Temple and Lehmann bounds for a Klapisch-type model potential in the s wave

In the continuum in three dimensions, H = −½∇² + V(r) in atomic units, with V(r) = −(1 + 4e^(−4r) + 10r e^(−2r))/r. Bound the lowest level E with ℓ = 0, using N-term polynomials in r times r e^(−5r) or in r² times r e^(−6r²) as reduced radial functions. Errors are relative to the binding energy.

Bounds are rounded outwards (lower ones down, upper ones up), and Temple's parameter ρ is rounded down. Errors and the gap come from the printed numbers.

Temple's bound, E ≥ ⟨H⟩ − σ²/(ρ − ⟨H⟩) with σ² = ⟨H²⟩ − ⟨H⟩², follows from (H − E)(H − ρ) ≥ 0. It needs a ρ above ⟨H⟩ and no higher than the rest of this sector's spectrum. Interval arithmetic shows V ≥ 3.1853 − 0.00256608/sinh²(0.72r) − 3.4596 coth(0.72r). That Eckart potential, a constant plus ½[s(s − 1)α²/sinh²(αr) − bα coth(αr)] with α = 0.72, s = 0.99 and b = 9.61, adds ½[−b²/(2n + 2s)² − α²(n + s)²] to that constant for n nodes. It therefore has its second level at 3.1853 + ½[−(9.61/3.98)² − 1.4328²] ≈ −0.756, so take ρ = −0.8. For reference, node counting gives −8.51784789 < E < −8.51784787. The tables give the N-term Ritz upper bound, that state's variance and Temple bound, and Lehmann's lower bound. Brackets give errors from the middle of the node count's interval.

For u = r e^(−5r), Hu/u = 4/r − 12.5 − 10e^(−2r) − 4e^(−4r)/r. ⟨1/r⟩ = 5, ⟨e^(−2r)⟩ = 125/216 ≈ 0.57870370 and ⟨e^(−4r)/r⟩ = 125/49 ≈ 2.5510204, so ⟨H⟩ ≈ −8.491119. The square is 16/r² − 100/r + 156.25 − 80e^(−2r)/r + 250e^(−2r) − 32e^(−4r)/r² + 100e^(−4r)/r + 100e^(−4r) + 80e^(−6r)/r + 16e^(−8r)/r², so ⟨H²⟩ ≈ 800.00000 − 500.00000 + 156.25000 − 277.77778 + 144.67593 − 1142.85714 + 255.10204 + 36.44315 + 156.25000 + 444.44444 ≈ 72.53064 and σ² ≈ 0.43154. Temple subtracts 0.43154/7.6911 ≈ 0.05611.
With u normalized and ru added, the matrices of 1, H and H² are S ≈ [[1, 0.3], [0.3, 0.12]], H ≈ [[−8.49112, −2.65449], [−2.65449, −0.594623]] and G ≈ [[72.5306, 21.2138], [21.2138, 25.4539]]. From the unrounded entries, Ritz's equation is λ² + 0.6955350λ − 66.57593 ≈ 0. Lehmann's bound, the best Temple bound in the span, is the root below ρ of det(G − ρH − λ(H − ρS)), here λ² − 66.52516λ − 640.4612 ≈ 0.
N | Ritz | its σ² | its Temple bound | Lehmann
1 | −8.491 (0.32%) | 0.432 | −8.548 (0.35%) | −8.548 (0.35%)
2 | −8.5145 (0.039%) | 0.612 | −8.594 (0.89%) | −8.533 (0.18%)
3 | −8.51770 (0.0017%) | 0.0608 | −8.5256 (0.091%) | −8.5191 (0.015%)
4 | −8.517809 (0.00046%) | 0.0168 | −8.5200 (0.025%) | −8.51807 (0.0026%)
6 | −8.51784729 (6.9×10⁻⁶%) | 0.000392 | −8.517899 (0.00060%) | −8.5178518 (0.000046%)
At N = 6 (0.1 s), the Ritz state's innermost 1% of probability carries 88% of σ², and its outermost 1% carries 1%. The node count's ρ = −0.74 would take Lehmann's bound to −8.5178514 (0.000041%).

For u = r e^(−6r²), Hu/u = −1/r + 18 − 72r² − 10e^(−2r) − 4e^(−4r)/r. ⟨1/r⟩ = 4√3/√π ≈ 3.90882, ⟨r²⟩ = 1/8 = 0.125, ⟨e^(−2r)⟩ ≈ 0.540462 and ⟨e^(−4r)/r⟩ ≈ 1.59648, so ⟨H⟩ ≈ −6.69936. The square is 1/r² − 36/r + 324 + 144r − 2592r² + 5184r⁴ + 20e^(−2r)/r − 360e^(−2r) + 1440r²e^(−2r) + 8e^(−4r)/r² − 144e^(−4r)/r + 100e^(−4r) + 576r e^(−4r) + 80e^(−6r)/r + 16e^(−8r)/r², so ⟨H²⟩ ≈ 24.000 − 140.718 + 324.000 + 46.906 − 324.000 + 135.000 + 48.478 − 194.566 + 78.449 + 110.992 − 229.893 + 31.201 + 46.678 + 88.468 + 149.276 ≈ 194.27 and σ² ≈ 149.39. Temple subtracts 149.39/5.8994 ≈ 25.32.
Adding r²u gives S ≈ [[1, 0.125], [0.125, 0.0260417]], H ≈ [[−6.69936, −0.819674], [−0.819674, −0.0149245]] and G ≈ [[194.271, 11.3937], [11.3937, 2.95967]]. From the unrounded entries, Ritz's equation is λ² − 1.49102λ − 54.9005 ≈ 0. Lehmann's is λ² − 1.47953λ − 798.782 ≈ 0.
N | Ritz | its σ² | its Temple bound | Lehmann
1 | −6.69 (21%) | 149.4 | −32.1 (277%) | −32.1 (277%)
2 | −6.70 (21%) | 152.3 | −32.6 (283%) | −27.6 (224%)
3 | −7.64 (10%) | 150 | −29.6 (248%) | −20.9 (145%)
4 | −7.70 (9.6%) | 158.4 | −30.7 (260%) | −19.7 (131%)
6 | −8.00 (6.1%) | 162 | −30.5 (258%) | −16.64 (95%)
8 | −8.15 (4.3%) | 162 | −30.2 (255%) | −14.85 (74%)
At N = 8 (2.2 s), the Ritz state's innermost 1% of probability carries 81% of σ², and its outermost 1% carries 1%.

With ρ = −0.8, the tables give at best −8.5178518 ≤ E ≤ −8.51784729, a gap of 0.000053%.